He⁺ beside a point charge of −1 at a separation of 4, lowest π state: a two-sided bound from Temple's inequality, and the terms that raise the lower bound

An electron moves around two fixed point charges on the z axis: A, of charge 2, at z = −2, and B, of charge −1, at z = 2. Its distances are a from A and b from B. E is the lowest level with angular momentum 1 about the z axis. In atomic units, without the constant Coulomb energy between A and B,
  H = −∇²/2 + V, with V = 1/b − 2/a.
The task is to bound E from both sides, without a basis set. Proved bounds are rounded outwards at each step, starting from unrounded values. The window and the final percentages come from the printed energies, and a number after “at most” is rounded up.

The configurations are |a − b| ≤ 4 ≤ a + b. Let c = (a² + b² − 16)/(2ab), the cosine of the angle between the directions to A and B. The lowest state is unique and has no nodes beyond those that its symmetry forces, so it is χ times a function of a and b, where χ = x + iy. As ∇²χ = 0, ∇²(χf) = χΔf, where Δf = ∇²f + 2∇χ·∇f/χ. Then
  |∇a|² = 1, |∇b|² = 1, ∇a·∇b = c, Δa = 4/a, Δb = 4/b.

Let E₁ be the next level among states of this form, or the start of their continuum if there is none. On these states (H − E)(H − E₁) ≥ 0, as no level lies between. For a trial state with mean ⟨H⟩ < E₁ and variance σ² = ⟨H²⟩ − ⟨H⟩², that gives
  ⟨H⟩ − σ²/(E₁ − ⟨H⟩) ≤ E ≤ ⟨H⟩ (Temple's inequality).
E₁ may be replaced by a proved lower bound that is still above ⟨H⟩, but not by a variational estimate, which is too high. So first bound E₁ from below.

Leaving out the nonnegative term 1/b can only lower each level. What is left is K = −∇²/2 − 2/a. This is hydrogen-like, with levels −2/n², and among all states with this angular momentum about the axis there is one with n = 2 below those with n = 3. This proves E₁ ≥ −2/9 ≥ −0.223.

So use E₁ ≥ −0.223. Now take ψ = χP exp(−S). For any function g,
  H(χg exp(−S)) = χ(Wg + ∇S·∇g − Δg/2) exp(−S), with W = V + ΔS/2 − |∇S|²/2.
The variance is the mean square of Hψ/ψ − ⟨H⟩, the deviation of the local energy. Each round shows how much of it lies in a few regions, but chooses its term by scanning a fixed list of 18 terms for P and 3 for S, with S limited to three terms in all. A constant in a denominator is tried at two values, and the better is used. Terms are ranked by the lower bound that they give. The best term, one of the next four, the one with the lowest ⟨H⟩ and a few drawn at random are shortlisted and optimized more thoroughly, and the best of them is kept. A large variational calculation, which is no part of the proof, is done first to set the regions and the constants, to measure gains and to judge when to stop.
The tables below are only computed. Those of the shortlists use unrounded values, and leave out near-ties with the best. For each state that is kept, P is optimized again after S is rounded, and ⟨H⟩ and σ² are enclosed by quadrature with rigorous error bounds.

Start with S = 1.01a − 0.12b and P = 1. The local energy is
  W = 0.02/a + 0.76/b − 0.51725 + 0.1212c,
so its mean and variance follow from those of its terms, which are shown rounded:
  term | mean | covariances with the terms so far
  1/a | 0.472749 | 0.077819
  1/b | 0.2114500 | 0.005402, 0.0032925
  c | 0.537525 | −0.041520, −0.017244, 0.11841
Then ⟨H⟩ ≈ −0.281945 and σ² ≤ 4.59×10⁻⁴. Temple's correction is at most 4.59×10⁻⁴/0.0589 ≤ 0.00780, which proves −0.28975 ≤ E ≤ −0.28194.

Round 1. Of four regions, which may overlap, those with the most variance are:
  region | probability | share of σ² | mean deviation there
  a < 1.2 | 8% | 19% | 0.001
  b < 2 | under 0.5% | 24% | 0.20
  c < 0 | 9% | 35% | −0.011
With S = αa + βb, some shortlisted terms for P have these values of ∇S·∇g − Δg/2:
  g = b²: −5 + 2βb + 2αbc
  g = ab: −2a/b − 2b/a − c + αb + βa + αac + βbc
  g = a²: −5 + 2αa + 2βac
With all the parameters optimized again for each shortlisted term:
  term | its coefficient | ⟨H⟩ | σ² | lower bound
  b² in P | no gain (meaning under about 1% of what is left to gain)
  (a − b)³ in S | −0.0014 | −0.282194 | 2.57×10⁻⁴ | −0.28654
  ab in P | 0.035 | −0.282452 | 8.24×10⁻⁵ | −0.28384
  (a − b)² in S | 0.011 | −0.282261 | 1.46×10⁻⁴ | −0.28472
  a² in P | 0.0018 | −0.282086 | 4.41×10⁻⁴ | −0.28955
Keep ab in P. Rounded, S = 1.13a − 0.073b and P = 1 + 0.035ab.
Then ⟨H⟩ ≈ −0.282453 and σ² ≤ 8.25×10⁻⁵. Temple's correction is at most 8.25×10⁻⁵/0.0594 ≤ 0.00139, which proves −0.28385 ≤ E ≤ −0.28245.

Round 2. Of four regions, which may overlap, those with the most variance are:
  region | probability | share of σ² | mean deviation there
  b < 2 | under 0.5% | 31% | 0.10
  a > 5 | 5% | 24% | −0.014
  c < 0 | 8% | 22% | within ±0.0005
With S = αa + βb, some shortlisted terms for P have these values of ∇S·∇g − Δg/2:
  g = 1/(20 + a + b): 2/(a(20 + a + b)²) + 2/(b(20 + a + b)²) − α(1 + c)/(20 + a + b)² − β(1 + c)/(20 + a + b)² − 2(1 + c)/(20 + a + b)³
  g = a: −2/a + α + βc
With all the parameters optimized again for each shortlisted term:
  term | its coefficient | ⟨H⟩ | σ² | lower bound
  b² in P | −0.0075 | −0.282566 | 4.06×10⁻⁵ | −0.28325
  1/(20 + a + b) in P | 9.8 | −0.282499 | 7.19×10⁻⁵ | −0.28371
  (a − b)²/(a + b) in P | no gain
  a in P | −0.045 | −0.282531 | 5.57×10⁻⁵ | −0.28347
  (a − b)² in S | 0.0064 | −0.282560 | 3.06×10⁻⁵ | −0.28307
Keep (a − b)² in S, although b² in P gives a lower ⟨H⟩. Rounded, S = 1.11a − 0.124b + 0.0065(a − b)² and P = 1 + 0.018ab.
Then ⟨H⟩ ≈ −0.2825614 and σ² ≤ 3.06×10⁻⁵. Temple's correction is at most 3.06×10⁻⁵/0.0595 ≤ 5.15×10⁻⁴, which proves −0.283077 ≤ E ≤ −0.282561.

Round 3. Of four regions, which may overlap, those with the most variance are:
  region | probability | share of σ² | mean deviation there
  b < 2 | under 0.5% | 30% | 0.050
  a > 5 | 5% | 19% | −0.008
  c < 0 | 8% | 25% | −0.0023
With S = αa + βb + γ(a − b)², some shortlisted terms for P have these values of ∇S·∇g − Δg/2:
  g = (a − b)³: −6(a − b)²/a + 6(a − b)²/b + 6(a − b)(c − 1) + 3α(1 − c)(a − b)² + 3β(a − b)²(c − 1) + 12γ(1 − c)(a − b)³
  g = 1/(5 + a + b): 2/(a(5 + a + b)²) + 2/(b(5 + a + b)²) − α(1 + c)/(5 + a + b)² − β(1 + c)/(5 + a + b)² − 2(1 + c)/(5 + a + b)³
  g = 1/(5 + a): 2/(a(5 + a)²) − α/(5 + a)² + 2γ(a − b)(c − 1)/(5 + a)² − βc/(5 + a)² − 1/(5 + a)³
  g = (a + b)²: −4(a + b)/a − 4(a + b)/b − 2(1 + c) + 2α(1 + c)(a + b) + 2β(1 + c)(a + b)
  g = (a + b)³: −6(a + b)²/a − 6(a + b)²/b − 6(1 + c)(a + b) + 3α(1 + c)(a + b)² + 3β(1 + c)(a + b)²
With all the parameters optimized again for each shortlisted term:
  term | its coefficient | ⟨H⟩ | σ² | lower bound
  b(a − b)² in P | 0.00081 | −0.2825463 | 2.71×10⁻⁵ | −0.283001
  (a − b)³ in P | −0.0011 | −0.2825784 | 8.54×10⁻⁶ | −0.282722
  1/(5 + a + b) in P | 18 | −0.2825958 | 1.82×10⁻⁵ | −0.282901
  1/(5 + a) in P | 0.84 | −0.2825935 | 1.83×10⁻⁵ | −0.282901
  (a + b)² in P | 0.0063 | −0.2825675 | 2.52×10⁻⁵ | −0.282990
  (a + b)³ in P | 0.000083 | −0.2825911 | 2.17×10⁻⁵ | −0.282955
Keep (a − b)³ in P, although 1/(5 + a + b) in P gives a lower ⟨H⟩. Rounded, S = 1.125a − 0.124b + 0.012(a − b)² and P = 1 + 0.022ab − 0.0012(a − b)³.
Then ⟨H⟩ ≈ −0.2825797 and σ² ≤ 8.55×10⁻⁶. Temple's correction is at most 8.55×10⁻⁶/0.0595 ≤ 1.44×10⁻⁴, which proves −0.282724 ≤ E ≤ −0.282579.

Round 4. Of four regions, which may overlap, those with the most variance are:
  region | probability | share of σ² | mean deviation there
  a < 1.2 | 8% | 16% | −0.0017
  a > 5 | 5% | 57% | −0.0074
  c < 0 | 8% | 16% | −0.0013
With S = αa + βb + γ(a − b)², some shortlisted terms for P have these values of ∇S·∇g − Δg/2:
  g = 1/(10 + b)³: 6/(b(10 + b)⁴) − 3β/(10 + b)⁴ + 6γ(1 − c)(a − b)/(10 + b)⁴ − 3αc/(10 + b)⁴ − 6/(10 + b)⁵
With all the parameters optimized again for each shortlisted term:
  term | its coefficient | ⟨H⟩ | σ² | lower bound
  1/(10 + b)³ in P | 140 | −0.2825957 | 5.33×10⁻⁶ | −0.282685
  1/(5 + a + b) in P | 2.1 | −0.2826067 | 1.91×10⁻⁶ | −0.282639
  (a + b)³ in P | 0.000071 | −0.2826052 | 2.55×10⁻⁶ | −0.282648
Keep 1/(5 + a + b) in P. Rounded, S = 1.08a − 0.168b + 0.0143(a − b)² and P = 1 + 0.0114ab − 0.0013(a − b)³ + 2.4/(5 + a + b).
Then ⟨H⟩ ≈ −0.28260664 and σ² ≤ 1.95×10⁻⁶. Temple's correction is at most 1.95×10⁻⁶/0.0596 ≤ 3.28×10⁻⁵, which proves −0.2826395 ≤ E ≤ −0.2826066.

Round 5. Of four regions, which may overlap, those with the most variance are:
  region | probability | share of σ² | mean deviation there
  a < 1.2 | 8% | 13% | −0.0002
  b < 2 | under 0.5% | 42% | 0.004
  c < 0 | 8% | 31% | −0.0001
With S = αa + βb + γ(a − b)², some shortlisted terms for P have these values of ∇S·∇g − Δg/2:
  g = 1/(10 + b): 2/(b(10 + b)²) − β/(10 + b)² + 2γ(1 − c)(a − b)/(10 + b)² − αc/(10 + b)² − 1/(10 + b)³
  g = 1/(10 + b)²: 4/(b(10 + b)³) − 2β/(10 + b)³ + 4γ(1 − c)(a − b)/(10 + b)³ − 2αc/(10 + b)³ − 3/(10 + b)⁴
  g = (a − b)⁴: −8(a − b)³/a + 8(a − b)³/b + 12(a − b)²(c − 1) + 4α(1 − c)(a − b)³ + 4β(a − b)³(c − 1) + 16γ(1 − c)(a − b)⁴
  g = 1/(a + b): 2/(a(a + b)²) + 2/(b(a + b)²) − α(1 + c)/(a + b)² − β(1 + c)/(a + b)² − 2(1 + c)/(a + b)³
With all the parameters optimized again for each shortlisted term:
  term | its coefficient | ⟨H⟩ | σ² | lower bound
  1/(10 + b) in P | −5.4 | −0.28260691 | 1.34×10⁻⁶ | −0.2826293
  1/(10 + b)² in P | −36 | −0.28260679 | 1.50×10⁻⁶ | −0.2826319
  (a + b)² in P | −0.022 | −0.28260572 | 1.53×10⁻⁶ | −0.2826314
  (a − b)⁴ in P | −0.00013 | −0.28260716 | 6.50×10⁻⁷ | −0.2826181
  1/(a + b) in P | 0.26 | −0.28260727 | 1.46×10⁻⁶ | −0.2826317
Keep (a − b)⁴ in P, although 1/(a + b) in P gives a lower ⟨H⟩. Rounded, S = 1.09a − 0.155b + 0.0142(a − b)² and P = 1 + 0.0143ab − 0.00202(a − b)³ + 1.7/(5 + a + b) − 0.000128(a − b)⁴.
Then ⟨H⟩ ≈ −0.28260705 and σ² ≤ 6.63×10⁻⁷. Temple's correction is at most 6.63×10⁻⁷/0.0596 ≤ 1.12×10⁻⁵, which proves −0.2826183 ≤ E ≤ −0.2826070.

Round 6. Of four regions, which may overlap, those with the most variance are:
  region | probability | share of σ² | mean deviation there
  a < 1.2 | 8% | 19% | 0.0004
  a > 5 | 6% | 28% | 0.0004
  c < 0 | 8% | 16% | −0.0001
With S = αa + βb + γ(a − b)², some shortlisted terms for P have these values of ∇S·∇g − Δg/2:
  g = 1/(20 + a + b): 2/(a(20 + a + b)²) + 2/(b(20 + a + b)²) − α(1 + c)/(20 + a + b)² − β(1 + c)/(20 + a + b)² − 2(1 + c)/(20 + a + b)³
  g = b: −2/b + β + 2γ(a − b)(c − 1) + αc
  g = a: −2/a + α + 2γ(1 − c)(a − b) + βc
With all the parameters optimized again for each shortlisted term:
  term | its coefficient | ⟨H⟩ | σ² | lower bound
  1/(20 + a + b) in P | −10 | −0.28260768 | 3.23×10⁻⁷ | −0.2826131
  b in P | 0.041 | −0.28260741 | 4.64×10⁻⁷ | −0.2826152
  a in P | 0.045 | −0.28260775 | 3.32×10⁻⁷ | −0.2826133
  (a + b)³ in P | −0.000032 | −0.28260749 | 4.26×10⁻⁷ | −0.2826146
  (a − b)/(a + b) in P | −0.038 | −0.28260721 | 6.17×10⁻⁷ | −0.2826176
  1/(a + b) in P | 0.24 | −0.28260773 | 2.95×10⁻⁷ | −0.2826127
  (a − b)²/(a + b) in P | 0.014 | −0.28260761 | 4.87×10⁻⁷ | −0.2826158
Keep 1/(a + b) in P, although a in P gives a lower ⟨H⟩. Rounded, S = 1.07a − 0.176b + 0.0156(a − b)² and P = 1 + 0.0082ab − 0.00207(a − b)³ + 1.8/(5 + a + b) − 0.000123(a − b)⁴ + 0.25/(a + b).
Then ⟨H⟩ ≈ −0.282607745 and σ² ≤ 2.97×10⁻⁷. Temple's correction is at most 2.97×10⁻⁷/0.0596 ≤ 4.99×10⁻⁶, which proves −0.28261274 ≤ E ≤ −0.28260774.
Only six rounds were planned, so stop here.

The window is 5.0×10⁻⁶ wide, at most 1.8×10⁻⁵ of the binding energy below the continuum for this symmetry at 0. The large variational calculation gives E ≈ −0.28260798 and E₁ ≤ −0.094 (computed). So 95% of the window lies below E, and a better bound on E₁ could cut Temple's correction by at most 69%.